Ground-state bootstrap of a ring of double wells

On the whole of ℝ⁴, with ħ = 1, H = ½(p_x² + p_y² + p_z² + p_w²) + V and
  V = −(x² + y² + z² + w²) + (x⁴ + y⁴ + z⁴ + w⁴) + [(x − w)⁴ + (x − y)⁴ + (y − z)⁴ + (z − w)⁴] − 0.25x².
Bound the ground energy E₀ on both sides.

Bounds, including derived ones, are rounded outwards (lower ones down, upper ones up). Widths, growth factors and percentages come from the printed numbers, and keep two significant digits.

Expanded, V = 3x⁴ − 4x³y − 4x³w + 6x²y² + 6x²w² − 4xy³ − 4xw³ + 3y⁴ − 4y³z + 6y²z² − 4yz³ + 3z⁴ − 4z³w + 6z²w² − 4zw³ + 3w⁴ − 1.25x² − y² − z² − w². The ground state is invariant under (x, y, z, w) → (−x, −y, −z, −w) and (y, w) → (w, y). The partial derivatives of V are
  V_x = 12x³ − 12x²y − 12x²w + 12xy² + 12xw² − 4y³ − 4w³ − 2.5x
  V_y = −4x³ + 12x²y − 12xy² + 12y³ − 12y²z + 12yz² − 4z³ − 2y
  V_z = −4y³ + 12y²z − 12yz² + 12z³ − 12z²w + 12zw² − 4w³ − 2z
  V_w = −4x³ + 12x²w − 12xw² − 4z³ + 12z²w − 12zw² + 12w³ − 2w
Stationarity, ⟨[H, O]⟩ = 0, gives
  O = xp_x: ⟨p_x²⟩ = 12⟨x⁴⟩ − 12⟨x³y⟩ − 12⟨x³w⟩ + 12⟨x²y²⟩ + 12⟨x²w²⟩ − 4⟨xy³⟩ − 4⟨xw³⟩ − 2.5⟨x²⟩
  O = yp_y: ⟨p_y²⟩ = −4⟨x³y⟩ + 12⟨x²y²⟩ − 12⟨xy³⟩ + 12⟨y⁴⟩ − 12⟨y³z⟩ + 12⟨y²z²⟩ − 4⟨yz³⟩ − 2⟨y²⟩
  O = zp_z: ⟨p_z²⟩ = −4⟨y³z⟩ + 12⟨y²z²⟩ − 12⟨yz³⟩ + 12⟨z⁴⟩ − 12⟨z³w⟩ + 12⟨z²w²⟩ − 4⟨zw³⟩ − 2⟨z²⟩
  O = xp_y − yp_x: −4⟨x⁴⟩ + 12⟨x²yw⟩ − 12⟨xy²z⟩ + 12⟨xyz²⟩ − 12⟨xyw²⟩ − 4⟨xz³⟩ + 4⟨y⁴⟩ + 4⟨yw³⟩ + 0.5⟨xy⟩ = 0
  O = xp_z − zp_x: −12⟨x³z⟩ + 12⟨x²yz⟩ + 12⟨x²zw⟩ − 4⟨xy³⟩ − 12⟨xyz²⟩ + 12⟨xz³⟩ − 12⟨xz²w⟩ − 4⟨xw³⟩ + 4⟨y³z⟩ + 4⟨zw³⟩ + 0.5⟨xz⟩ = 0
  O = xp_w − wp_x: −4⟨x⁴⟩ + 12⟨x²yw⟩ − 12⟨xy²w⟩ − 4⟨xz³⟩ + 12⟨xz²w⟩ − 12⟨xzw²⟩ + 4⟨y³w⟩ + 4⟨w⁴⟩ + 0.5⟨xw⟩ = 0
So E₀ = ⟨ε⟩, with ε = 9x⁴ − 12x³y − 12x³w + 18x²y² + 18x²w² − 12xy³ − 12xw³ + 9y⁴ − 12y³z + 18y²z² − 12yz³ + 9z⁴ − 12z³w + 18z²w² − 12zw³ + 9w⁴ − 2.5x² − 2y² − 2z² − 2w².

Every state has ⟨O†O⟩ ≥ 0, and the ground state also has ⟨O†[H, O]⟩ ≥ 0, as O cannot lower its energy. For O = ∂_x + W, with a polynomial W, these are ⟨P⟩ ≥ 0 and ⟨N⟩ ≥ 0, where
  P = xV_x + W² − W_x, N = ½V_xx − 2WV_x + 0.5|∇W|², and likewise in the other variables.

From below:
  O = ∂_x + 1.8x − 0.6y − 0.2z − 0.6w: P₁ = 12x⁴ − 12x³y − 12x³w + 12x²y² + 12x²w² − 4xy³ − 4xw³ + 0.74x² − 2.16xy − 0.72xz − 2.16xw + 0.36y² + 0.24yz + 0.72yw + 0.04z² + 0.24zw + 0.36w² − 1.8
  O = ∂_y − 0.6x + 1.9y − 0.5z − 0.2w: P₂ = −4x³y + 12x²y² − 12xy³ + 12y⁴ − 12y³z + 12y²z² − 4yz³ + 0.36x² − 2.28xy + 0.6xz + 0.24xw + 1.61y² − 1.9yz − 0.76yw + 0.25z² + 0.2zw + 0.04w² − 1.9
  O = ∂_z − 0.2x − 0.5y + 1.9z − 0.5w: P₃ = −4y³z + 12y²z² − 12yz³ + 12z⁴ − 12z³w + 12z²w² − 4zw³ + 0.04x² + 0.2xy − 0.76xz + 0.2xw + 0.25y² − 1.9yz + 0.5yw + 1.61z² − 1.9zw + 0.25w² − 1.9
  O = ∂_w − 0.6x − 0.2y − 0.5z + 1.9w: P₄ = −4x³w + 12x²w² − 12xw³ − 4z³w + 12z²w² − 12zw³ + 12w⁴ + 0.36x² + 0.24xy + 0.6xz − 2.28xw + 0.04y² + 0.2yz − 0.76yw + 0.25z² − 1.9zw + 1.61w² − 1.9
  ε − 0.5P₁ − 0.5P₂ − 0.5P₃ − 0.5P₄ = 3x⁴ − 4x³y − 4x³w + 6x²y² + 6x²w² − 4xy³ − 4xw³ + 3y⁴ − 4y³z + 6y²z² − 4yz³ + 3z⁴ − 4z³w + 6z²w² − 4zw³ + 3w⁴ − 3.25x² + 2xy + 0.14xz + 2xw − 3.13y² + 1.68yz + 0.15yw − 3.075z² + 1.68zw − 3.13w² + 3.75
This is 1.9 plus a sum of squares, whose exact Gram matrix has size 11.
Hence E₀ ≥ 1.9.

From above:
  O = ∂_x + 4x − 0.4y − 0.2z − 0.4w: N₅ = −96x⁴ + 105.6x³y + 4.8x³z + 105.6x³w − 105.6x²y² − 4.8x²yz − 19.2x²yw − 4.8x²zw − 105.6x²w² + 41.6xy³ + 4.8xy²z + 9.6xy²w + 9.6xyw² + 4.8xzw² + 41.6xw³ − 3.2y⁴ − 1.6y³z − 3.2y³w − 3.2yw³ − 1.6zw³ − 3.2w⁴ + 38x² − 14xy − xz − 14xw + 6y² + 6w² + 6.93
  O = ∂_y − 0.4x + 4y − 0.2z − 0.2w: N₆ = −3.2x⁴ + 41.6x³y − 1.6x³z − 1.6x³w − 105.6x²y² + 4.8x²yz + 4.8x²yw + 105.6xy³ − 14.4xy²z − 4.8xy²w + 9.6xyz² − 3.2xz³ − 96y⁴ + 100.8y³z + 4.8y³w − 100.8y²z² − 4.8y²zw + 36.8yz³ + 4.8yz²w − 1.6z⁴ − 1.6z³w + 6x² − 13.6xy + 34y² − 12.8yz − 0.8yw + 6z² + 7.12
  O = ∂_z − 0.2x − 0.2y + 4z − 0.2w: N₇ = −1.6xy³ + 4.8xy²z − 4.8xyz² + 4.8xz³ − 4.8xz²w + 4.8xzw² − 1.6xw³ − 1.6y⁴ + 36.8y³z − 1.6y³w − 100.8y²z² + 4.8y²zw + 100.8yz³ − 9.6yz²w + 4.8yzw² − 1.6yw³ − 96z⁴ + 100.8z³w − 100.8z²w² + 36.8zw³ − 1.6w⁴ − 0.8xz + 6y² − 12.8yz + 34z² − 12.8zw + 6w² + 7.06
  O = ∂_w − 0.4x − 0.2y − 0.2z + 4w: N₈ = −3.2x⁴ − 1.6x³y − 1.6x³z + 41.6x³w + 4.8x²yw + 4.8x²zw − 105.6x²w² − 4.8xyw² − 3.2xz³ + 9.6xz²w − 14.4xzw² + 105.6xw³ − 1.6yz³ + 4.8yz²w − 4.8yzw² + 4.8yw³ − 1.6z⁴ + 36.8z³w − 100.8z²w² + 100.8zw³ − 96w⁴ + 6x² − 13.6xw − 0.8yw + 6z² − 12.8zw + 34w² + 7.12
  −ε − 0.12N₅ − 0.12N₆ − 0.12N₇ − 0.12N₈ = 3.288x⁴ − 5.472x³y − 0.192x³z − 5.472x³w + 7.344x²y² + 1.152x²yw + 7.344x²w² − 5.472xy³ + 0.576xy²z − 0.576xy²w − 0.576xyz² − 0.576xyw² + 0.192xz³ − 0.576xz²w + 0.576xzw² − 5.472xw³ + 3.096y⁴ − 4.32y³z + 6.192y²z² − 4.32yz³ + 2.904z⁴ − 4.32z³w + 6.192z²w² − 4.32zw³ + 3.096w⁴ − 3.5x² + 3.312xy + 0.216xz + 3.312xw − 3.52y² + 3.072yz + 0.192yw − 3.52z² + 3.072zw − 3.52w² − 3.3876
This is −5.6 plus a sum of squares, whose exact Gram matrix has size 11.
Hence E₀ ≤ 5.6.

Give weight 1 to x, y, z and w and weight 2 to each momentum. Both conditions, for all O up to a total weight, and stationarity, for products of two such O, form a semidefinite program in the moments. Its least and greatest ⟨H⟩ bound E₀, and its duals are checked exactly. The width between the bounds is relative to the zero-point energy, E₀ − min V ≈ 4.47.

constraints | free moments | lower | upper | width | seconds
⟨V⟩ with position moments only | 29 | −1.1406 | none | — | 0.05
weight 2, without ⟨O†[H, O]⟩ ≥ 0 | 26 | 2.03 | none | — | 0.06
weight 2 (19 operators) | 26 | 2.03 | 5.06 | 0.68 | 0.1
weight 3 (55 operators) | 88 | 3.316 | 3.54 | 0.050 | 0.9
weight 4 (140 operators) | 228 | 3.33222 | 3.3371 | 0.0011 | 20

Trial states give E₀ ≤ 3.90 (Hartree product) and E₀ ≤ 3.33245 (15 oscillator states a variable). The bootstrap's upper bound passes the first at weight 3.

With constraints left out at weight 3, each bound's distance from the opposite end of the best interval, [3.33222, 3.33245], grows by the factor in brackets:

restriction | lower | upper
no O above weight 2 mixes variables | 2.89 (×27) | 4.17 (×4.0)
⟨O†O⟩ only without momenta | 0.41 (×180) | 4.83 (×7.2)
⟨O†[H, O]⟩ ≥ 0 only to weight 2, stationarity kept | 2.03 (×79) | 5.06 (×8.3)
no O of weight 3 acts on x | 2.89 (×27) | 3.91 (×2.8)
no O of weight 3 acts on y or w | 2.43 (×55) | 4.69 (×6.5)

The same constraints bound other means. The further columns are uncertified.

mean of | certified at weight 3 | a loose optimum at weight 2, without ⟨O†[H, O]⟩ ≥ 0 | Hartree product state
x² | [0.254, 0.316] | 0.40 | 0.20
y² | [0.247, 0.299] | 0.37 | 0.20
z² | [0.244, 0.298] | 0.37 | 0.20
xy | [0.096, 0.152] | 0.17 | 0.023
zw | [0.092, 0.144] | 0.16 | 0.021
yw | [0.066, 0.125] | 0.13 | 0.022
x⁴ | [0.189, 0.253] | 0.28 | 0.11
p_x² | [1.25, 1.37] | 0.91 | 1.41

The covariance of x and y is in [0.096, 0.152], so they are correlated. O = x + 0.9y + 0.83z + 0.9w − 0.02x³ − 0.18x²y − 0.18x²w has zero mean, ⟨O[H, O]⟩ ≤ 1.5129 and ⟨O²⟩ ≥ 1.5377, so E₁ − E₀ ≤ 0.984 (diagonalization gives 0.819). A Gaussian with variances 0.18, 0.17, 0.17 and 0.17, centred at (0.13, 0.12, 0.12, 0.12), gives E₀ ≤ 3.951, above the best upper bound by 14% of the zero-point energy.